A particle in a convex hexagon

The vertices are A(0, 0), B(3, 0), C(5, 1), D(6, 3), E(2, 5) and F(0, 2). Bound the lowest eigenvalue λ of the continuum −∇² with hard walls.

Bounds are rounded outwards (lower ones down, upper ones up), and mean energies are rounded up. Gaps and errors come from the printed bounds.

Each side has a linear function d that vanishes on it, and a point's distance from it is d/|∇d|.

side | function | length | value at (3, 2) | length/distance
AB | d₁ = y | 3 | 2 | 3/2
BC | d₂ = 2y + 3 − x | √5 | 4 | 5/4
CD | d₃ = y + 9 − 2x | √5 | 5 | 1
DE | d₄ = 12 − x − 2y | 2√5 | 5 | 2
EF | d₅ = 3x + 4 − 2y | √13 | 9 | 13/9
FA | d₆ = x | 2 | 3 | 2/3

The area is S = 20, the perimeter P = 17.550, and the last column adds up to Q = 7.8611. As 2d₂ + d₄ + d₅ = 22, the inradius is R ≤ 22/(2√5 + √5 + √13) ≤ 2.134. With j = 2.4048255… the first zero of J₀, the classical inequalities for convex regions give:

name | inequality | bound
Hersch | λ ≥ (π/2R)² | 0.5418
Makai | λ ≥ (πP/4S)² | 0.4749
Faber–Krahn | λ ≥ πj²/S | 0.9084
Pólya–Szegő | λ ≤ j²Q/2S | 1.137
Pólya | λ ≤ (πP/2S)² | 1.900

Next, |∇ψ|² = (1/4)(∂yψ)² + (3/16)(2∂xψ − ∂yψ)² + (1/16)(2∂xψ + 3∂yψ)². The longest chords in these directions are 5×(0, 1) (between E and (2, 0)), (17/8)×(2, −1) (between C and (3/4, 25/8)) and (3/2)×(2, 3) (between A and (3, 9/2)). On a chord t×v, the squared derivative along v costs at least π²/t², so λ ≥ π²(1/100 + 12/289 + 1/36) ≥ 0.7826.

Barta's bound is the infimum of −∇²φ/φ for a positive φ. With φ = d₁^0.9 d₂^0.1 d₃^0.8 d₄^0.9 d₅^0.7 d₆^0.3 that ratio is

0.09/d₁² + 0.45/d₂² + 0.8/d₃² + 0.45/d₄² + 2.73/d₅² + 0.21/d₆² − 0.36/(d₁d₂) − 1.44/(d₁d₃) + 3.24/(d₁d₄) + 2.52/(d₁d₅) − 0.64/(d₂d₃) + 0.54/(d₂d₄) + 0.98/(d₂d₅) + 0.06/(d₂d₆) + 8.96/(d₃d₅) + 0.96/(d₃d₆) − 1.26/(d₄d₅) + 0.54/(d₄d₆) − 1.26/(d₅d₆).

Exact Bernstein coefficients on 19 triangles show it to be at least 0.678. At (3.2, 1.7), where d = (1.7, 3.2, 4.3, 5.4, 10.2, 3.2), it is 0.6801. This bound is below Faber–Krahn's.

Crouzeix–Raviart elements prove λ₂ ≥ 2.17, so Temple's bound is mean − variance/(2.17 − mean). The trial states are d₁d₂d₃d₄d₅d₆ times a polynomial. The mean energy and variance below belong to the polynomial that is best for Temple, and Rayleigh's upper bound has its own.

degree | terms | mean | variance | Temple | Rayleigh | gap/Rayleigh | time
0 | 1 | 1.193 | 0.722 | 0.454 | 1.193 | 62% | 7 ms
1 | 3 | 1.109 | 0.442 | 0.692 | 1.062 | 35% | 9 ms
2 | 6 | 1.177 | 0.4173 | 0.756 | 1.034 | 27% | 10 ms
4 | 15 | 1.165 | 0.360 | 0.806 | 1.010 | 20% | 20 ms
6 | 28 | 1.1373 | 0.3072 | 0.839 | 1.004 | 16% | 30 ms
8 | 45 | 1.1193 | 0.2652 | 0.866 | 1.0014 | 14% | 50 ms

Lehmann–Goerisch with 756 quintic finite-element functions gives 0.9997828 ≤ λ ≤ 0.9997831. Measured from the latter, Temple's error at degree 8 is about 83 times Rayleigh's. At B, with 153.4°, ψ grows as r^1.17, but these polynomials as r².